Casimir inequalities for a spin-(1, 1, ½, 1, 1) Heisenberg strip with five sites, two triangles and one hexagon per cell

Each cell n ∈ ℤ has spins aₙ, bₙ, cₙ, dₙ and fₙ of lengths 1, 1, ½, 1 and 1 (ħ = 1), and

H = Σₙ [aₙ·bₙ + bₙ·fₙ + aₙ·dₙ + dₙ·fₙ + 2 (bₙ·cₙ + cₙ·aₙ₊₁ + fₙ·cₙ₊₁) + bₙ·dₙ].

Bound the ground-state energy per cell, e, in exact rationals by adding angular momenta.

Bounds and percentage ranges are rounded outwards (lower ends down, upper ends up), but a fraction's decimal after ≈ is rounded to the nearest. The gap and percentages come from the printed bounds.

Averaged over n, let x = ⟨aₙ·bₙ + bₙ·fₙ⟩/2, y = ⟨aₙ·dₙ + dₙ·fₙ⟩/2, z = ⟨bₙ·cₙ⟩, u = ⟨bₙ·dₙ⟩ and v = ⟨cₙ·aₙ₊₁ + fₙ·cₙ₊₁⟩/2, so that e = 2x + 2y + 2z + u + 4v. A block here is two groups of spins, with one coupling inside each and one between them. The pairs in a group of total length A add up to [A(A + 1) − Σs(s + 1)]/2, and groups of lengths A ≥ B have a scalar product in [−B(A + 1), AB]. A block's lowest level, averaged over its images under the lattice's symmetries, is a linear inequality on the means, and a linear program combines these.

Single bonds give x ≥ −2, y ≥ −2, z ≥ −1, u ≥ −2 and v ≥ −1, so e ≥ −4 − 4 − 2 − 2 − 4 = −16.

Blocks of three spins:
- With b₁ + d₁ of length 0, 1 or 2, 2 a₁·(b₁ + d₁) + b₁·d₁ is at least 0 − 2 = −2, −4 − 1 = −5 or −6 + 1 = −5, so 2x + 2y + u ≥ −5 (the last optimum had −10).
- c₂·(f₁ + b₂) ≥ −½×(2 + 1), so z + v ≥ −3/2 (was −2).
- c₂·(f₁ + a₃) ≥ −½×(2 + 1), so v ≥ −3/4 (was −1).
Then e = (2x + 2y + u) + 2(z + v) + 2v ≥ −5 − 3 − 3/2 = −19/2 = −9.5. An optimal point is x = −3/2, y = −1, z = −3/4, u = 0, v = −3/4.

Blocks of up to four spins:
- With b₁ + d₁ of length 0, 1 or 2, 2 (a₁ + f₁)·(b₁ + d₁) + 3 b₁·d₁ is at least 0 − 6 = −6, −6 − 3 = −9 or −12 + 3 = −9, so 4x + 4y + 3u ≥ −9 (was −10).
- f₁·(b₁ + d₁ + c₂) ≥ −1×(5/2 + 1), so x + y + v ≥ −7/2.
- b₁·(a₁ + c₁ + f₁) ≥ −1×(5/2 + 1), so 2x + z ≥ −7/2 (was −15/4).
- d₁·(a₁ + f₁) ≥ −1×(2 + 1), so y ≥ −3/2.
- c₂·(f₁ + b₂ + a₃) ≥ −½×(3 + 1), so z + 2v ≥ −2 (was −9/4).
Then e = (1/3)(4x + 4y + 3u) + (1/3)(x + y + v) + (1/6)(2x + z) + (1/3)y + (11/6)(z + 2v) ≥ −3 − 7/6 − 7/12 − 1/2 − 11/3 = −107/12 ≈ −8.9167. An optimal point is x = −11/8, y = −3/2, z = −3/4, u = 5/6, v = −5/8. Such blocks of five or six gain nothing in x, y, z, u and v alone.

Bring in the uncoupled p = ⟨aₙ·fₙ⟩, q = ⟨bₙ·cₙ₊₁ + cₙ·bₙ₊₁⟩/2 and r = ⟨cₙ·dₙ₊₁ + dₙ·cₙ₊₁⟩/2, which must cancel in the end:
- With b₁ + d₁ + c₂ of length ½, 3/2 or 5/2, 5 f₁·(b₁ + d₁ + c₂) + 2 (b₁·d₁ + b₁·c₂ + d₁·c₂) is at least −5 − 4 = −9, −25/2 − 1 = −27/2 or −35/2 + 4 = −27/2, so 5x + 5y + 2u + 5v + 2q + 2r ≥ −27/2.
- With a₁ + b₁ + f₁ of length 0, 1, 2 or 3, 2 d₁·(a₁ + b₁ + f₁) + a₁·b₁ + a₁·f₁ + b₁·f₁ is at least 0 − 3 = −3, −4 − 2 = −6, −6 + 0 = −6 or −8 + 3 = −5, so 2x + 4y + 2u + p ≥ −6.
- With b₁ + d₁ of length 0, 1 or 2, −4 c₂·(b₁ + d₁) + b₁·d₁ is at least 0 − 2 = −2, −2 − 1 = −3 or −4 + 1 = −3, so u − 4q − 4r ≥ −3.
- a₁·f₁ ≤ 1×1, so p ≤ 1.
Then e = (2/15)(5x + 5y + 2u + 5v + 2q + 2r) + (1/3)(2x + 4y + 2u + p) + (1/3)(2x + z) + (5/3)(z + 2v) + (1/15)(u − 4q − 4r) − (1/3)p ≥ −9/5 − 2 − 7/6 − 10/3 − 1/5 − 1/3 = −53/6 ≈ −8.8333. An optimal point is x = −4/3, y = −17/12, z = −5/6, u = 2/3, v = −7/12, p = 1, q = 5/12, r = 1/2.

All two-group blocks of up to six among seven consecutive spins (ordered a₁, b₁, c₁, d₁, f₁, a₂, …), with 21 unknowns, give e ≥ −35/4 = −8.75 from 7 inequalities, a separate certificate that is not printed. The uncoupled p, q and r were picked with hindsight, by trying subsets of the means in this program's certificate.

From above, take products of blocks in which two groups at full length are coupled to their least total spin. The projection theorem gives the moments, and a bond between blocks has their product. Periods of 1 and 2 cells were searched.
- Single spins, repeated every two cells: point a₁, c₁, f₁, b₂, d₂ up and b₁, d₁, a₂, c₂, f₂ down. Then x = −1, y = −1, z = −1/2, u = 1 and v = −1/2, so e ≤ −6.
- Pairs: nothing lower was found.
- Up to five spins, repeated every two cells: couple f₁ + b₂ + a₃ (spin 3) with c₂ to total spin 5/2, pointing up, so that, for example, ⟨f₁·c₂⟩ = −2/3, ⟨fᶻ₁⟩ = 20/21 and ⟨cᶻ₂⟩ = −5/14; likewise f₂ + b₃ + a₄ with c₃, pointing down; point d₂ up and d₁ down. Then x = −400/441, y = −20/21, z = −2/3, u = 20/21 and v = −2/3, so e ≤ −2984/441 ≈ −6.7664.

Numerically, weighted clusters of 9 spins certify e ≥ −8.483 (0.1 s for the best cluster tried), and a matrix-product state of bond dimension 32 certifies e ≤ −8.037 (1 s). The gap between the rational bounds −35/4 (from all two-group blocks) and −2984/441 is 1.984, about 25% of |e| ≈ 8.037. By the numerical bounds, the rational lower bound's own error is 13 to 36% of that gap.

The matrix-product state has x = −1.2302, y = −1.4073, z = −0.6729, u = 0.9129, v = −0.5823, p = 0.9304, q = 0.3703 and r = 0.3729 (uncertified). Its excess over −53/6, which includes its own error, is the sum of each inequality's slack times its multiplier:

inequality | slack | multiplier | product
5x + 5y + 2u + 5v + 2q + 2r ≥ −27/2 | 0.7132 | 2/15 | 0.0951
2x + 4y + 2u + p ≥ −6 | 0.6666 | 1/3 | 0.2222
2x + z ≥ −7/2 | 0.3667 | 1/3 | 0.1222
z + 2v ≥ −2 | 0.1625 | 5/3 | 0.2708
u − 4q − 4r ≥ −3 | 0.9401 | 1/15 | 0.0627
p ≤ 1 | 0.0696 | 1/3 | 0.0232

These products, from the rounded means, add up to 0.7962.

With coupling J on the z and v bonds, e = 2x + 2y + Jz + u + 2Jv. Leaving out the uncoupled pairs, the inequalities above give:

J | optimal x, y, z, u, v | e ≥
0 to 1/6 | −3/2, −3/2, −1/2, 1, −1/2 | −5 − (3/2)J
1/6 to 4 | −11/8, −3/2, −3/4, 5/6, −5/8 | −59/12 − 2J